# Aronszajn's intermediate Hamiltonians, which keep a few squares of a positive perturbation: one C–O σ bond and two lone pairs of formic anhydride with its C2–O3–C4–O5 dihedral at 90°

Formic anhydride (C₂H₂O₃, SMILES O=COC=O, with its heavy atoms numbered from the left), turned about its O3–C4 bond so that the dihedral C2–O3–C4–O5 is 90° (from 0°). Bond lengths in Å: O3–C4 1.36. We keep 6 electrons in 4 localized RHF/6-31G* orbitals, and freeze the other 32. Filled in the mean field: 1 = σ(O3–C4), 2 = p(O3), 3 = p(O5). Empty: 4 = σ*(O3–C4). The exchange integrals (pq|pq) listed below are rounded up, to keep the repulsion positive.

H = Σ h_pq E_pq + ½ Σ (pq|rs) (E_pq E_rs − δ_qr E_ps), where E_pq = a†_p↑ a_q↑ + a†_p↓ a_q↓. It is defined by these rounded integrals, in units of 10 millihartree, with h_pq = h_qp and (pq|rs) = (qp|rs) = (rs|pq). Any others are zero.
h11 = −378, h22 = −303, h33 = −236, h44 = −240, h12 = −3, h13 = −3, h14 = −28, h23 = −2, h24 = 1, h34 = 11
(11|11) = 86, (11|22) = 64, (11|33) = 30, (11|44) = 71, (22|22) = 72, (22|33) = 24, (22|44) = 53, (33|33) = 74, (33|44) = 37, (44|44) = 67
(12|12) = 6, (13|13) = 1, (14|14) = 18, (24|24) = 3, (34|34) = 4
(11|13) = −2, (11|14) = 10, (11|34) = −7, (22|13) = −2, (22|14) = 16, (22|34) = −5, (33|12) = 1, (33|13) = 1, (33|14) = −5, (33|24) = −1, (33|34) = 9, (44|14) = 2, (44|34) = −5
(12|24) = 3, (13|14) = −3, (14|34) = −1

Proved bounds are rounded outwards, and the gaps between them come from the printed numbers. Means, estimates and other approximate numbers below are rounded one at a time, so a list of them can miss its exact total in the last digit, and one that shows as zero may just be small.

Let E be the lowest energy of 6 electrons in a singlet. The plan is to write H = B + V, where B's spectrum is known and V is positive, and then to keep just enough of V. We use the whole space to decide what to keep. But the proof needs V's action on only a few states, so it also works when there are infinitely many, provided that B has only finitely many levels, and no continuum, below E. Write n1 = E_11, T12 = E_12 + E_21 and so on.

## A trial state

H is small enough to diagonalize numerically, so we use the ground state and its energy to choose a short trial state, allowing up to nine configurations and 30 determinants in all. For an upper bound, mix these configurations, where |↑22↓⟩ means a†_1↑ a†_2↑ a†_2↓ a†_3↑ a†_3↓ a†_4↓ acting on the vacuum, and so on:
φ1 = |2220⟩
φ2 = |0222⟩
φ3 = |2202⟩
φ4 = |2022⟩
φ5 = |↑22↓⟩ − |↓22↑⟩
φ6 = |2↑2↓⟩ − |2↓2↑⟩
φ7 = |↑2↓2⟩ − |↓2↑2⟩
The determinant |2220⟩ has the energy −2·378 − 2·303 − 2·236 + 86 + 72 + 74 + 4·64 + 4·30 + 4·24 − 2·6 − 2·1 = −1144. By the Slater–Condon rules, the lower triangle of ⟨φi|H + 1144|φj⟩ is
φ1: 0
φ2: 18, 241
φ3: 4, 1, 225
φ4: 3, 6, 0, 169
φ5: 2, −14, 0, −6, 266
φ6: −2, 0, 0, −2, 2, 142
φ7: 2, −10, −16, 0, −8, 0, 368
Take ψ = 200 φ1 − 15 φ2 − 4 φ3 − 3 φ4 − 2 φ5 + 3 φ6 − 2 φ7. Then ⟨ψ|H + 1144|ψ⟩ = −61600 and ⟨ψ|ψ⟩ = 40284, so E ≤ −1144 − 61600/40284 ≤ −1145.52.

## Choosing the solvable part

Taking V to be the whole repulsion would leave a lowest energy of about −1866, which is far too low. So put only the repulsion of the density's fluctuation into V. That is ½ Σ (pq|rs) δE_pq δE_rs, with each δE measured from its mean in φ1, and an exact Cholesky factorization shows that it is a sum of squares. What it leaves of H is
−936 − 73.5 n1 − 23.5 n2 − 19.5 n3 + 36 n4 − T12 − 8 T13 + 6.5 T14 − 2 T23 − T24 + 4.5 T34
Squaring a_p ± a_q and its adjoint bounds each ±T_pq by n_p + n_q, by 4 − n_p − n_q, and so by 2. Use the first if φ1 has fewer than two electrons in p and q, the second if it has more, and otherwise 2. Putting those squares into V too leaves
B = −1004 − 64.5 n1 − 20.5 n2 − 9.5 n3 + 36 n4

From here on, measure energies from −1144, so that the upper bound from ψ is −1.52. With the occupations written in a row, the lowest of B's 10 singlet levels are
−49 for 2220, −3.5 for 2211, 7.5 for 2121, 42 for 2202, 51.5 for 1221
Each square that we keep will have rank one, so adding it to B can lift only one level past a given energy. So a tight bound needs a square for each level of B below E. If no level lies between E and the energy of ψ, that is two squares.

## Keeping one square

Since V = H − B is positive, the Cauchy–Schwarz inequality gives V ≥ V|ψ⟩⟨ψ|V/⟨ψ|V|ψ⟩. More generally, for several states u,
V ≥ Σ V|u_j⟩ (S⁻¹)_jk ⟨u_k|V, with S_jk = ⟨u_j|V|u_k⟩,
because the difference is (1 − R)† V (1 − R), for R = Σ |u_j⟩ (S⁻¹)_jk ⟨u_k|V. Call B plus the right-hand side H′. It acts on each u just as H does, so it is best to start with a good trial state.
For the normalized ψ, V has a mean of about 46.2, and Vψ has a length of about 48.7, with 94% of its weight on 2220 and 5.5% on 0222, leaving out any smaller parts.

The lowest levels of H′ are now about −4.07, −0.94 and 7.50. In its lowest state, the part of V that has been left out has a mean of about 69.60.

## The second square

Let w be the lowest state of H′, normalized, and V′ the part of V that is left out. Adding a state χ to the u raises the energy of w by ⟨χ|V′|w⟩²/⟨χ|V′|χ⟩, but the lowest level can't rise past the present second one. For each new square, we evaluate that formula for every configuration of up to six determinants that the u don't already span. The leading candidates are those in the top three, either by that formula or by their weight in w. Here are the leading candidates out of 10 configurations, with computed values.

|2220⟩: weight 0.191 in w, raises its energy by 0.01, new lowest level −4.06
|22↑↓⟩ − |22↓↑⟩: weight 0.808 in w, raises its energy by 69.59, new lowest level −1.57
|2202⟩: weight 0.000 in w, raises its energy by 1.80, new lowest level −3.73
|↑2↓2⟩ − |↓2↑2⟩: weight 0.000 in w, raises its energy by 0.57, new lowest level −3.78
|0222⟩: weight 0.001 in w, raises its energy by 0.22, new lowest level −3.93

Take χ1 = |22↑↓⟩ − |22↓↑⟩. For the normalized χ1, V has a mean of about 86.5, and Vχ1 has a length of about 89.8, with 93% of its weight on 2211 and 5.6% on 2202, leaving out any smaller parts.

The lowest levels of H′ are now about −1.57, 7.49 and 37.20. In its lowest state, the part of V that has been left out has a mean of about 0.08.
The lowest level is now within about 12% of the upper bound, which is our rule for stopping.

## Proving the bound

Completing squares in two different orders shows that the number of levels of H′ below L is the number of levels of B below L, less the number of negative eigenvalues of the Weinstein–Aronszajn matrix
W_jk = S_jk + ⟨u_j|V (B − L)⁻¹ V|u_k⟩.
Take L = −1.58, which has two levels of B below it. With the states as written, and not normalized, the lower triangle of W is about
ψ: −33436
χ1: 15860, −7597
Gaussian elimination in exact arithmetic, on the unrounded matrix, gives pivots of about −33436 and −74, of which two are negative. So H′ has no level below L, and E ≥ −1144 − 1.58 = −1145.58.

## Result

So −1145.58 ≤ E ≤ −1145.52 is proved for this Hamiltonian. The window is 0.06 wide (about 0.60 millihartree), against the 1.52 by which the upper bound lies below the mean-field determinant. Diagonalizing in floating point gives E ≈ −1145.55, which isn't part of the proof.

# The same method for one C–H σ bond and one C–S π bond of thioacetaldehyde

Thioacetaldehyde (C₂H₄S, SMILES CC=S, with its heavy atoms numbered from the left). Bond lengths in Å: C2–S 1.61; C1–H4 1.09. We keep 4 electrons in 4 localized RHF/cc-pVDZ orbitals, and freeze the other 28. Filled in the mean field: 1 = σ(C1–H4), 2 = π(C2–S). Empty: 3 = π*(C2–S), 4 = σ*(C1–H4). The exchange integrals (pq|pq) listed below are rounded up, to keep the repulsion positive.

H = Σ h_pq E_pq + ½ Σ (pq|rs) (E_pq E_rs − δ_qr E_ps), where E_pq = a†_p↑ a_q↑ + a†_p↓ a_q↓. It is defined by these rounded integrals, in millihartree, with h_pq = h_qp and (pq|rs) = (qp|rs) = (rs|pq). Any others are zero.
h11 = −1768, h22 = −1213, h33 = −1023, h44 = −899, h12 = −19, h13 = 20, h14 = −41, h23 = −92, h24 = −18, h34 = −44
(11|11) = 682, (11|22) = 203, (11|33) = 244, (11|44) = 626, (22|22) = 408, (22|33) = 398, (22|44) = 201, (33|33) = 462, (33|44) = 240, (44|44) = 627
(12|12) = 4, (13|13) = 9, (14|14) = 151, (23|23) = 113, (24|24) = 3, (34|34) = 4
(11|12) = −19, (11|13) = −47, (11|14) = −3, (11|23) = 51, (11|24) = 19, (11|34) = −15, (22|12) = 8, (22|13) = 18, (22|14) = 21, (22|23) = −6, (22|24) = −12, (22|34) = 3, (33|12) = 14, (33|13) = 23, (33|14) = 31, (33|23) = 67, (33|24) = −8, (33|34) = −3, (44|12) = −16, (44|13) = −42, (44|14) = −7, (44|23) = 49, (44|24) = 19, (44|34) = −15
(12|13) = 4, (12|14) = 8, (12|23) = 9, (12|24) = −1, (13|14) = −1, (13|23) = 6, (13|24) = −2, (13|34) = 2, (14|23) = 8, (14|24) = −8, (14|34) = −18, (23|24) = 6, (23|34) = −7

Let E be the lowest energy of 4 electrons in a singlet.

## A trial state

H is small enough to diagonalize numerically, so we use the ground state and its energy to choose a short trial state, allowing up to nine configurations and 30 determinants in all. For an upper bound, mix these configurations, where |2↑↓0⟩ means a†_1↑ a†_1↓ a†_2↑ a†_3↓ acting on the vacuum, and so on:
φ1 = |2200⟩
φ2 = |2020⟩
φ3 = |0202⟩
φ4 = |2↑↓0⟩ − |2↓↑0⟩
φ5 = |20↑↓⟩ − |20↓↑⟩
φ6 = |0022⟩
φ7 = |↑↓02⟩ − |↓↑02⟩
φ8 = 2|↑↑↓↓⟩ − |↑↓↑↓⟩ − |↑↓↓↑⟩ − |↓↑↑↓⟩ − |↓↑↓↑⟩ + 2|↓↓↑↑⟩
The determinant |2200⟩ has the energy −2·1768 − 2·1213 + 682 + 408 + 4·203 − 2·4 = −4068. By the Slater–Condon rules, the lower triangle of ⟨φi|H + 4068|φj⟩ is
φ1: 0
φ2: 113, 588
φ3: 151, 0, 1677
φ4: 0, 146, 0, 740
φ5: 12, −152, 0, −6, 2232
φ6: 0, 151, 113, 0, 2, 2265
φ7: 16, 0, −70, 36, −16, 12, 3246
φ8: 60, 48, 48, 36, −84, 60, −42, 14484
Take ψ = 500 φ1 − 99 φ2 − 45 φ3 + 18 φ4 − 9 φ5 + 9 φ6 − 4 φ7 − 2 φ8. Then ⟨ψ|H + 4068|ψ⟩ = −9564598 and ⟨ψ|ψ⟩ = 262797, so E ≤ −4068 − 9564598/262797 ≤ −4104.3.

## Choosing the solvable part

Taking V to be the whole repulsion would leave a lowest energy of about −6048, which is far too low. So put only the repulsion of the density's fluctuation into V. That is ½ Σ (pq|rs) δE_pq δE_rs, with each δE measured from its mean in φ1, and an exact Cholesky factorization shows that it is a sum of squares. What it leaves of H is
−2992 − 421 n1 − 255 n2 − 33 n3 + 362.5 n4 − 34.5 T12 − 21.5 T13 − 0.5 T14 − 34.5 T23 − 8 T24 − 61.5 T34
Squaring a_p ± a_q and its adjoint bounds each ±T_pq by n_p + n_q, by 4 − n_p − n_q, and so by 2. Use the first if φ1 has fewer than two electrons in p and q, the second if it has more, and otherwise 2. Putting those squares into V too leaves
B = −3259 − 386.5 n1 − 220.5 n2 − 94.5 n3 + 301 n4

From here on, measure energies from −4068, so that the upper bound from ψ is −36.3. With the occupations written in a row, the lowest of B's 20 singlet levels are
−405 for 2200, −279 for 2110, −153 for 2020, −113 for 1210, 13 for 1120, 116.5 for 2101, 179 for 0220
Each square that we keep will have rank one, so adding it to B can lift only one level past a given energy. So a tight bound needs a square for each level of B below E. If no level lies between E and the energy of ψ, that is four squares.

## Keeping one square

For the normalized ψ, V has a mean of about 347, and Vψ has a length of about 372, with 93% of its weight on 2200 and 5.5% on 0202, leaving out any smaller parts.

The lowest levels of H′ are now about −279.2, −156.1 and −113.3. In its lowest state, the part of V that has been left out has a mean of about 647.7.

## The second square

Here are the leading candidates out of 20 configurations, with computed values.

|2200⟩: weight 0.003 in w, raises its energy by 6.4, new lowest level −278.1
|2↑↓0⟩ − |2↓↑0⟩: weight 0.997 in w, raises its energy by 647.5, new lowest level −160.2
|2020⟩: weight 0.000 in w, raises its energy by 12.1, new lowest level −277.6
|0↑↓2⟩ − |0↓↑2⟩: weight 0.000 in w, raises its energy by 24.0, new lowest level −265.2

Take χ1 = |2↑↓0⟩ − |2↓↑0⟩. For the normalized χ1, V has a mean of about 649, and Vχ1 has a length of about 679, with 91% of its weight on 2110, 4.9% on 0112 and 2.3% on 2020, leaving out any smaller parts.

The lowest levels of H′ are now about −160.2, −113.7 and −36.9. In its lowest state, the part of V that has been left out has a mean of about 722.9.

## The third square

|2200⟩: weight 0.040 in w, raises its energy by 590.6, new lowest level −113.9
|2020⟩: weight 0.924 in w, raises its energy by 722.7, new lowest level −113.8
|0202⟩: weight 0.000 in w, raises its energy by 0.2, new lowest level −160.1
|0022⟩: weight 0.000 in w, raises its energy by 21.4, new lowest level −148.2

Take χ2 = |2020⟩. For the normalized χ2, V has a mean of about 741, and Vχ2 has a length of about 781, with 90% of its weight on 2020, 3.7% on 0022, 2.1% on 2200 and 1.9% on 2011, leaving out any smaller parts.

The lowest levels of H′ are now about −113.8, −36.9 and 13.0. In its lowest state, the part of V that has been left out has a mean of about 701.1.

## The fourth square

|2200⟩: weight 0.004 in w, raises its energy by 0.9, new lowest level −113.3
|2↑0↓⟩ − |2↓0↑⟩: weight 0.000 in w, raises its energy by 0.0, new lowest level −113.8
|↑2↓0⟩ − |↓2↑0⟩: weight 0.989 in w, raises its energy by 701.1, new lowest level −37.3
|↑20↓⟩ − |↓20↑⟩: weight 0.000 in w, raises its energy by 5.3, new lowest level −111.9
|0220⟩: weight 0.000 in w, raises its energy by 6.1, new lowest level −112.9

Take χ3 = |↑2↓0⟩ − |↓2↑0⟩. For the normalized χ3, V has a mean of about 710, and Vχ3 has a length of about 722, with 97% of its weight on 1210 and 1.9% on 0220, leaving out any smaller parts.

The lowest levels of H′ are now about −37.3, 12.9 and 106.1. In its lowest state, the part of V that has been left out has a mean of about 7.5.
The lowest level is now within about 12% of the upper bound, which is our rule for stopping.

## Proving the bound

Take L = −37.4, which has four levels of B below it. With the states as written, and not normalized, the lower triangle of W is about
ψ: −137994
χ1: −482, −2295
χ2: 2146, −1169, −4017
χ3: −36408, −607, 259, −11795
Gaussian elimination in exact arithmetic, on the unrounded matrix, gives pivots of about −137994, −2293, −3381 and −2088, of which four are negative. So H′ has no level below L, and E ≥ −4068 − 37.4 = −4105.4.

## Result

So −4105.4 ≤ E ≤ −4104.3 is proved for this Hamiltonian. The window is 1.1 millihartree wide, against the 36.3 by which the upper bound lies below the mean-field determinant. Diagonalizing in floating point gives E ≈ −4104.6, which isn't part of the proof.

# The same method for H₅⁻ on a cubic lattice with spacing 1.05 Å

H₅⁻, on the sites (0,0,0), (0,1,0), (0,1,1), (1,0,0), (1,1,1) of a cubic lattice with spacing 1.05 Å. We keep all 6 electrons, in 5 delocalized RHF/6-31G orbitals, named by their main parts. Filled in the mean field: 1 = s(H1) + s(H2) + s(H3) + s(H4) + s(H5), 2 = s(H1) − s(H3) + s(H4) − s(H5), 3 = s(H2) − s(H4) − s(H5). Empty: 4 = s(H1) − s(H2) + s(H3), 5 = s(H1) − s(H3) − s(H4) + s(H5). The exchange integrals (pq|pq) listed below are rounded up, to keep the repulsion positive.

H = Σ h_pq E_pq + ½ Σ (pq|rs) (E_pq E_rs − δ_qr E_ps), where E_pq = a†_p↑ a_q↑ + a†_p↓ a_q↓. It is defined by these rounded integrals, in units of 5 millihartree, with h_pq = h_qp and (pq|rs) = (qp|rs) = (rs|pq). Any others are zero.
h11 = −468, h22 = −382, h33 = −350, h44 = −320, h55 = −298, h13 = −7, h14 = 3, h25 = −6, h34 = 5
(11|11) = 95, (11|22) = 83, (11|33) = 78, (11|44) = 95, (11|55) = 86, (22|22) = 82, (22|33) = 71, (22|44) = 79, (22|55) = 85, (33|33) = 78, (33|44) = 76, (33|55) = 78, (44|44) = 104, (44|55) = 81, (55|55) = 95
(12|12) = 22, (13|13) = 17, (14|14) = 19, (15|15) = 12, (23|23) = 9, (24|24) = 12, (25|25) = 21, (34|34) = 12, (35|35) = 17, (45|45) = 16
(11|13) = 7, (11|14) = −1, (11|25) = 7, (11|34) = −5, (22|13) = −2, (22|14) = 6, (22|25) = 2, (22|34) = 3, (33|13) = −2, (33|14) = −8, (33|25) = −7, (33|34) = −2, (44|13) = 15, (44|14) = −4, (44|25) = 13, (44|34) = −11, (55|13) = −6, (55|14) = 5, (55|25) = −3, (55|34) = 6
(12|15) = 4, (12|23) = −6, (12|24) = 10, (12|35) = 15, (12|45) = 17, (13|14) = −2, (13|25) = 13, (13|34) = −10, (14|25) = 10, (14|34) = 9, (15|23) = 7, (15|24) = 9, (15|35) = −3, (15|45) = 6, (23|24) = 2, (23|35) = −9, (23|45) = −3, (24|35) = 3, (24|45) = 11, (25|34) = −4, (35|45) = 11

Let E be the lowest energy of 6 electrons in a singlet.

## A trial state

H is small enough to diagonalize numerically, so we use the ground state and its energy to choose a short trial state, allowing up to nine configurations and 30 determinants in all. For an upper bound, mix these configurations, where |↑2↓20⟩ means a†_1↑ a†_2↑ a†_2↓ a†_3↓ a†_4↑ a†_4↓ acting on the vacuum, and so on:
φ1 = |22200⟩
φ2 = |20202⟩
φ3 = |↑↓2↑↓⟩ − |↑↓2↓↑⟩ − |↓↑2↑↓⟩ + |↓↑2↓↑⟩
φ4 = |02220⟩
φ5 = |22002⟩
φ6 = |↑2↓20⟩ − |↓2↑20⟩
φ7 = |22020⟩
φ8 = 2|2↑↑↓↓⟩ − |2↑↓↑↓⟩ − |2↑↓↓↑⟩ − |2↓↑↑↓⟩ − |2↓↑↓↑⟩ + 2|2↓↓↑↑⟩
φ9 = |20220⟩
The determinant |22200⟩ has the energy −2·468 − 2·382 − 2·350 + 95 + 82 + 78 + 4·83 + 4·78 + 4·71 − 2·22 − 2·17 − 2·9 = −1313. By the Slater–Condon rules, the lower triangle of ⟨φi|H + 1313|φj⟩ is
φ1: 0
φ2: 21, 225
φ3: −38, 48, 1156
φ4: 19, 0, 48, 311
φ5: 17, 9, 0, 0, 195
φ6: −18, 0, 4, 28, 0, 504
φ7: 12, 0, 0, 17, 16, 46, 176
φ8: −42, −24, −72, 0, −18, −60, −24, 2544
φ9: 12, 16, 50, 22, 0, 12, 9, −18, 214
Take ψ = 200 φ1 − 18 φ2 + 8 φ3 − 13 φ4 − 15 φ5 + 9 φ6 − 12 φ7 + 3 φ8 − 10 φ9. Then ⟨ψ|H + 1313|ψ⟩ = −360610 and ⟨ψ|ψ⟩ = 41488, so E ≤ −1313 − 360610/41488 ≤ −1321.69.

## Choosing the solvable part

Taking V to be the whole repulsion would leave a lowest energy of about −2403, which is far too low. So put only the repulsion of the density's fluctuation into V. That is ½ Σ (pq|rs) δE_pq δE_rs, with each δE measured from its mean in φ1, and an exact Cholesky factorization shows that it is a sum of squares. What it leaves of H is
−1438 − 38.5 n1 + 17 n2 + 37.5 n3 + 98.5 n4 + 119.5 n5 − 3.5 T13 − 3.5 T14 − 4.5 T25 − 2 T34
Squaring a_p ± a_q and its adjoint bounds each ±T_pq by n_p + n_q, by 4 − n_p − n_q, and so by 2. Use the first if φ1 has fewer than two electrons in p and q, the second if it has more, and otherwise 2. Putting those squares into V too leaves
B = −1472 − 35 n1 + 17 n2 + 41 n3 + 98.5 n4 + 119.5 n5

From here on, measure energies from −1313, so that the upper bound from ψ is −8.69. With the occupations written in a row, the lowest of B's 50 singlet levels are
−113 for 22200, −55.5 for 22110, −34.5 for 22101, −31.5 for 21210, −10.5 for 21201, 2 for 22020, 20.5 for 12210, 23 for 22011
Each square that we keep will have rank one, so adding it to B can lift only one level past a given energy. So a tight bound needs a square for each level of B below E. If no level lies between E and the energy of ψ, that is five squares.

## Keeping one square

For the normalized ψ, V has a mean of about 97.4, and Vψ has a length of about 105.2, with 95% of its weight on 22200, leaving out any smaller parts.

The lowest levels of H′ are now about −55.52, −34.50 and −31.50. In its lowest state, the part of V that has been left out has a mean of about 140.37.

## The second square

Here are the leading candidates out of 50 configurations, with computed values.

|22200⟩: weight 0.001 in w, raises its energy by 0.00, new lowest level −55.52
|22↑↓0⟩ − |22↓↑0⟩: weight 0.999 in w, raises its energy by 140.37, new lowest level −34.50
|2↑↓↑↓⟩ − |2↑↓↓↑⟩ − |2↓↑↑↓⟩ + |2↓↑↓↑⟩: weight 0.000 in w, raises its energy by 5.48, new lowest level −53.46
|20↑↓2⟩ − |20↓↑2⟩: weight 0.000 in w, raises its energy by 2.85, new lowest level −54.02
|↑↓2↑↓⟩ − |↑↓2↓↑⟩ − |↓↑2↑↓⟩ + |↓↑2↓↑⟩: weight 0.000 in w, raises its energy by 1.16, new lowest level −54.97

Take χ1 = |22↑↓0⟩ − |22↓↑0⟩. For the normalized χ1, V has a mean of about 140.5, and Vχ1 has a length of about 149.7, with 88% of its weight on 22110, 3.8% on 21111 and 2.0% on 20112, leaving out any smaller parts.

The lowest levels of H′ are now about −34.50, −31.50 and −10.60. In its lowest state, the part of V that has been left out has a mean of about 140.50.

## The third square

|22200⟩: weight 0.000 in w, raises its energy by 0.00, new lowest level −34.50
|22↑0↓⟩ − |22↓0↑⟩: weight 1.000 in w, raises its energy by 140.50, new lowest level −31.51
|22020⟩: weight 0.000 in w, raises its energy by 0.00, new lowest level −34.50
|↑2↓↑↓⟩ − |↑2↓↓↑⟩ − |↓2↑↑↓⟩ + |↓2↑↓↑⟩: weight 0.000 in w, raises its energy by 2.21, new lowest level −33.77
|↑↓202⟩ − |↓↑202⟩: weight 0.000 in w, raises its energy by 2.50, new lowest level −33.32

Take χ2 = |22↑0↓⟩ − |22↓0↑⟩. For the normalized χ2, V has a mean of about 140.5, and Vχ2 has a length of about 148.8, with 89% of its weight on 22101, 1.8% on 12111, 1.8% on 11202 and 1.6% on 02121, leaving out any smaller parts.

The lowest levels of H′ are now about −31.51, −10.60 and −9.95. In its lowest state, the part of V that has been left out has a mean of about 135.34.

## The fourth square

|220↑↓⟩ − |220↓↑⟩: weight 0.000 in w, raises its energy by 0.40, new lowest level −31.41
|2↑2↓0⟩ − |2↓2↑0⟩: weight 0.996 in w, raises its energy by 135.34, new lowest level −10.60
|2↑↓20⟩ − |2↓↑20⟩: weight 0.000 in w, raises its energy by 1.85, new lowest level −31.06
|202↑↓⟩ − |202↓↑⟩: weight 0.000 in w, raises its energy by 3.65, new lowest level −30.11
|↑↓220⟩ − |↓↑220⟩: weight 0.000 in w, raises its energy by 2.73, new lowest level −30.44

Take χ3 = |2↑2↓0⟩ − |2↓2↑0⟩. For the normalized χ3, V has a mean of about 136.5, and Vχ3 has a length of about 145.7, with 88% of its weight on 21210, 2.5% on 20211, 2.3% on 11220 and 1.6% on 12111, leaving out any smaller parts.

The lowest levels of H′ are now about −10.60, −9.95 and 0.88. In its lowest state, the part of V that has been left out has a mean of about 138.44.

## The fifth square

|22200⟩: weight 0.008 in w, raises its energy by 0.36, new lowest level −10.53
|22020⟩: weight 0.001 in w, raises its energy by 0.04, new lowest level −10.60
|2↑20↓⟩ − |2↓20↑⟩: weight 0.987 in w, raises its energy by 138.35, new lowest level −9.96
|↑2↓02⟩ − |↓2↑02⟩: weight 0.000 in w, raises its energy by 3.12, new lowest level −10.01
|0↑22↓⟩ − |0↓22↑⟩: weight 0.000 in w, raises its energy by 2.09, new lowest level −9.99

Take χ4 = |2↑20↓⟩ − |2↓20↑⟩. For the normalized χ4, V has a mean of about 140.5, and Vχ4 has a length of about 147.6, with 91% of its weight on 21201, 2.2% on 12102 and 1.7% on 01221, leaving out any smaller parts.

The lowest levels of H′ are now about −9.96, 0.85 and 20.60. In its lowest state, the part of V that has been left out has a mean of about 2.34.

## The sixth square

|22200⟩: weight 0.954 in w, raises its energy by 0.12, new lowest level −9.93
|22020⟩: weight 0.001 in w, raises its energy by 0.41, new lowest level −9.93
|20202⟩: weight 0.007 in w, raises its energy by 0.00, new lowest level −9.96
|↑22↓0⟩ − |↓22↑0⟩: weight 0.008 in w, raises its energy by 1.32, new lowest level −9.74
|↑2↓02⟩ − |↓2↑02⟩: weight 0.002 in w, raises its energy by 0.33, new lowest level −9.82

Take χ5 = |↑22↓0⟩ − |↓22↑0⟩. For the normalized χ5, V has a mean of about 149.5, and Vχ5 has a length of about 156.4, with 91% of its weight on 12210, 1.8% on 10212 and 1.6% on 21111, leaving out any smaller parts.

The lowest levels of H′ are now about −9.74, 1.01 and 21.11. In its lowest state, the part of V that has been left out has a mean of about 0.80.

## The seventh square

|22200⟩: weight 0.961 in w, raises its energy by 0.06, new lowest level −9.73
|20202⟩: weight 0.008 in w, raises its energy by 0.00, new lowest level −9.74
|20022⟩: weight 0.000 in w, raises its energy by 0.12, new lowest level −9.68
|↑2↓02⟩ − |↓2↑02⟩: weight 0.002 in w, raises its energy by 0.22, new lowest level −9.64
|↑↓2↑↓⟩ − |↑↓2↓↑⟩ − |↓↑2↑↓⟩ + |↓↑2↓↑⟩: weight 0.007 in w, raises its energy by 0.01, new lowest level −9.74
|02202⟩: weight 0.002 in w, raises its energy by 0.21, new lowest level −9.63

Take χ6 = |02202⟩. For the normalized χ6, V has a mean of about 154.0, and Vχ6 has a length of about 165.6, with 86% of its weight on 02202, 3.2% on 11211, 1.9% on 12102 and 1.8% on 20202, leaving out any smaller parts.

The lowest levels of H′ are now about −9.63, 1.02 and 21.11. In its lowest state, the part of V that has been left out has a mean of about 0.66.
The lowest level is now within about 12% of the upper bound, which is our rule for stopping.

## Proving the bound

Take L = −9.64, which has five levels of B below it. With the states as written, and not normalized, the lower triangle of W is about
ψ: 10192
χ1: 1322, −546
χ2: 0, 0, −1261
χ3: 0, 0, −196, −1378
χ4: −6472, 1663, 0, 0, −45590
χ5: −4199, −3.95, 0, 0, −960, 1830
χ6: 1134, −30.8, 0, 0, 1293, 107, 259
Gaussian elimination in exact arithmetic, on the unrounded matrix, gives pivots of about 10192, −717, −1261, −1347, −40964, 581 and −25, of which five are negative. So H′ has no level below L, and E ≥ −1313 − 9.64 = −1322.64.

## Result

So −1322.64 ≤ E ≤ −1321.69 is proved for this Hamiltonian. The window is 0.95 wide (about 4.8 millihartree), against the 8.69 by which the upper bound lies below the mean-field determinant. Diagonalizing in floating point gives E ≈ −1322.34, which isn't part of the proof.